An electron in a layer with an electric field and a Robin wall: local-energy bounds

In effective atomic units, H = −½ d²/dz² + 20z acts in the 1D continuum region 0 < z < 1, with ψ = 0 at z = 0 and ∂ψ/∂z = −ψ at z = 1. The electric force is 20, towards the left wall. Bound E, the lowest level, from both sides.

Bounds, including intermediate ones, are rounded outwards (lower ones down, upper ones up). Gaps and shortfalls come from the printed numbers.

Since 20z ≥ 0, and the lowest level without it is at least 2.057, E ≥ 2.057.

Put z = x and write ψ = f(x). On 0 < x < 1,
  Hf = [−f″ + 40x f]/2.
The boundary conditions are f(0) = 0 and f′(1) = −f(1). If f > 0 inside, E lies between the extremes of the local energy e = Hf/f (Barta). For e to stay finite, f needs f″(0) = 0.

For f = a₀ + a₁x + a₂x² + a₃x³ that means a₀ = 0, a₂ = 0 and a₀ + 2a₁ + 3a₂ + 4a₃ = 0, so f = 2x − x³ = x(2 − x²). Then e = (3 + 40x − 20x³)/(2 − x²), which is least at x = 0 and greatest at x = 1, so 1.5 ≤ E ≤ 23.

Degree 5 allows:
  f = x(7 − 24x² + 26x³ − 8x⁴) = 7x − 24x³ + 26x⁴ − 8x⁵,
  f′ = 7 − 72x² + 104x³ − 40x⁴,
  f″ = −144x + 312x² − 160x³,
  2·Hf = 144x − 32x² + 160x³ − 960x⁴ + 1040x⁵ − 320x⁶,
  e = (72 − 16x + 80x² − 480x³ + 520x⁴ − 160x⁵)/(7 − 24x² + 26x³ − 8x⁴).
Expand both polynomials in x^j(1 − x)^(5 − j):
j | numerator | denominator | ratio
0 | 72 | 7 | 10.29
1 | 344 | 35 | 9.83
2 | 736 | 46 | 16.00
3 | 384 | 24 | 16.00
4 | 96 | 7 | 13.71
5 | 16 | 1 | 16.00
The denominators are positive, so f has no other zero and e is a weighted mean of the ratios. Rows 1 and 2, rounded outwards, prove 9.82 ≤ E ≤ 16.00.

Degree 9 does better:
  f = x(11 − 49x² + 38x³ + 72x⁴ − 150x⁵ + 116x⁶ − 44x⁷ + 7x⁸) = 11x − 49x³ + 38x⁴ + 72x⁵ − 150x⁶ + 116x⁷ − 44x⁸ + 7x⁹,
  f′ = 11 − 147x² + 152x³ + 360x⁴ − 900x⁵ + 812x⁶ − 352x⁷ + 63x⁸,
  f″ = −294x + 456x² + 1440x³ − 4500x⁴ + 4872x⁵ − 2464x⁶ + 504x⁷,
  2·Hf = 294x − 16x² − 1440x³ + 2540x⁴ − 3352x⁵ + 5344x⁶ − 6504x⁷ + 4640x⁸ − 1760x⁹ + 280x¹⁰,
  e = (147 − 8x − 720x² + 1270x³ − 1676x⁴ + 2672x⁵ − 3252x⁶ + 2320x⁷ − 880x⁸ + 140x⁹)/(11 − 49x² + 38x³ + 72x⁴ − 150x⁵ + 116x⁶ − 44x⁷ + 7x⁸).
Expand both polynomials in x^j(1 − x)^(9 − j):
j | numerator | denominator | ratio
0 | 147 | 11 | 13.364
1 | 1315 | 99 | 13.283
2 | 4508 | 347 | 12.991
3 | 8354 | 619 | 13.496
4 | 8898 | 657 | 13.543
5 | 6104 | 451 | 13.534
6 | 2776 | 205 | 13.541
7 | 834 | 61 | 13.672
8 | 151 | 11 | 13.727
9 | 13 | 1 | 13.000
Rows 2 and 8, rounded outwards, prove 12.991 ≤ E ≤ 13.728. Subdivision sharpens that to 13.000 ≤ E ≤ 13.576, with e least at x = 1.

The next level is Δ ≈ 10.5 higher. Polynomials fitted to flatten e about a numerical solution's energy, checked exactly, give:
degree | lower | upper | gap/Δ | seconds
5 | 12.0 | 14.8 | 0.27 | 0.008
7 | 13.11 | 13.66 | 0.052 | 0.01
9 | 13.387 | 13.411 | 0.0023 | 0.01
11 | 13.39902 | 13.39961 | 5.6e-5 | 0.02
14 | 13.3993123 | 13.3993151 | 2.7e-7 | 0.03

At E ≈ 13.399 the eigenfunction's series begins x − 4.47x³ + 3.33x⁴ + 5.98x⁵, and f/11 begins x − 4.45x³ + 3.45x⁴ + 6.55x⁵. The printed f of degree 9 has ⟨z⟩ ≈ 0.4767, against 0.4735 for the eigenfunction (both uncertified). Its bounds are 0.055 Δ apart, while its mean energy is only 7.5e-5 Δ above E (from unrounded values). The comparison bound falls short of the best upper bound by 1.1 Δ (potential's minimum).

Local-energy bounds on the same level as the outer wall moves:
outer wall's z | lower | upper
0.7 | 12.753 | 12.754
0.9 | 13.189 | 13.190
1 | 13.399 | 13.400
1.3 | 13.650 | 13.651
Enlarging the cavity from 0.7 to 0.9 raises the level, which couldn't happen with ψ = 0 on that wall.